Gap of an XYZ ferromagnet at its factorizing field on the kagome lattice

Spins ½ sit on the kagome lattice (each site has 4 neighbours). H sums a term h over the bonds: P + (2/3)Q, where P projects on |↑↑⟩ − 3|↓↓⟩ and Q on the singlet. Bound the least nonzero level Δ in the limit of large tori.

All bounds are rounded outwards (lower ones down, upper ones up). The percentage width comes from the printed bounds.

In Pauli matrices, h = 5/12 − (19/60)XX′ − (1/60)YY′ + (1/12)ZZ′ − (1/5)(Z + Z′). The two uniform products of |↑⟩ ± (√3/3)|↓⟩ have zero energy, and overlap by 1/2 per site.

Upper bounds. Call one ground state's spin 0 and the orthogonal spin 1. Then h gives 01 the energy 19/30 and 11 the energy 2/5, with amplitude −1/30 for 01 ↔ 10 and −√3/5 for 01 ↔ 11. Waves of a few flips become orthogonal to both ground states on large tori. One flip spread evenly over all sites costs 4 × 3/5 = 12/5. The normalized uniform waves of one flip and two on bonds have the matrix [[12/5,−2√6/5], [−2√6/5,62/15]], whose lowest level gives Δ ≤ 1.96. Bloch waves of all configurations within 1, 2, 3, 4 moves of one flip (9, 35, 152, 670 per cell, 0.2 s) give 1.96, 1.81, 1.77, 1.76, and 61.6% of the best one's weight is on single flips. Allowing up to 5 moves gains nothing in the first 3 digits.

Lower bounds come from H² ≥ γH. In H², products of disjoint bonds are ≥ 0, and adjacent ones obey {h,h′} ≥ −c(h + h′), with c set by the worse parity sector of three spins:
on ↑↑↑, ↓↓↑, ↓↑↓, ↑↓↓: h + h′ = [[6,−9,0,−9], [−9,37,−10,0], [0,−10,20,−10], [−9,0,−10,37]]/30, {h,h′} = [[18,−117,180,−117], [−117,540,−370,181], [180,−370,200,−370], [−117,181,−370,540]]/900, c = 0.3433 ≤ 0.344
Also (2/3)h ≤ h² ≤ h. So each bond is left with γ = 2/3 − 6 × 0.344 ≈ −1.4, which proves nothing.

Knabe's argument squares the star of bonds at each site, which counts each adjacent pair once and each h² twice. The star of 4 has gap ≥ 0.483 (a root of 900x⁴ − 6780x³ + 16753x² − 15352x + 4224). Then each bond is left with γ = 0.483 + 0.483 − 1 ≈ −0.034, which proves nothing.
The triangles of bonds have gap 11/10. Square each instead, correct the count of h², and pay c for the adjacent pairs left over. Then each bond is left with γ = 1 × 1.1 − 4 × 0.344 ≈ −0.28, which proves nothing.

A semidefinite program instead splits H² − γH, sharing out its nearby products and each P and Q among clusters so that every cluster's operator is ≥ 0:
clusters added | shapes so far | unknown weights | Δ ≥ | seconds
three connected sites | 2 | 4 | fails (≈ −0.22) | 0.02
a site with its neighbours and all their mutual bonds | 3 | 13 | 0.379 | 0.05
loops of 3 and 6 sites | 4 | 18 | 0.394 | 0.1
all connected sets of 4 | 7 | 40 | 0.411 | 0.1
all connected sets of 5 | 15 | 137 | 0.596 | 0.4
two loops with a common bond, up to 7 sites | 16 | 163 | 0.796 | 0.6
Without the products of disjoint bonds, the last row would give 0.318.

So 0.796 ≤ Δ ≤ 1.76, a width of 55% of the upper bound.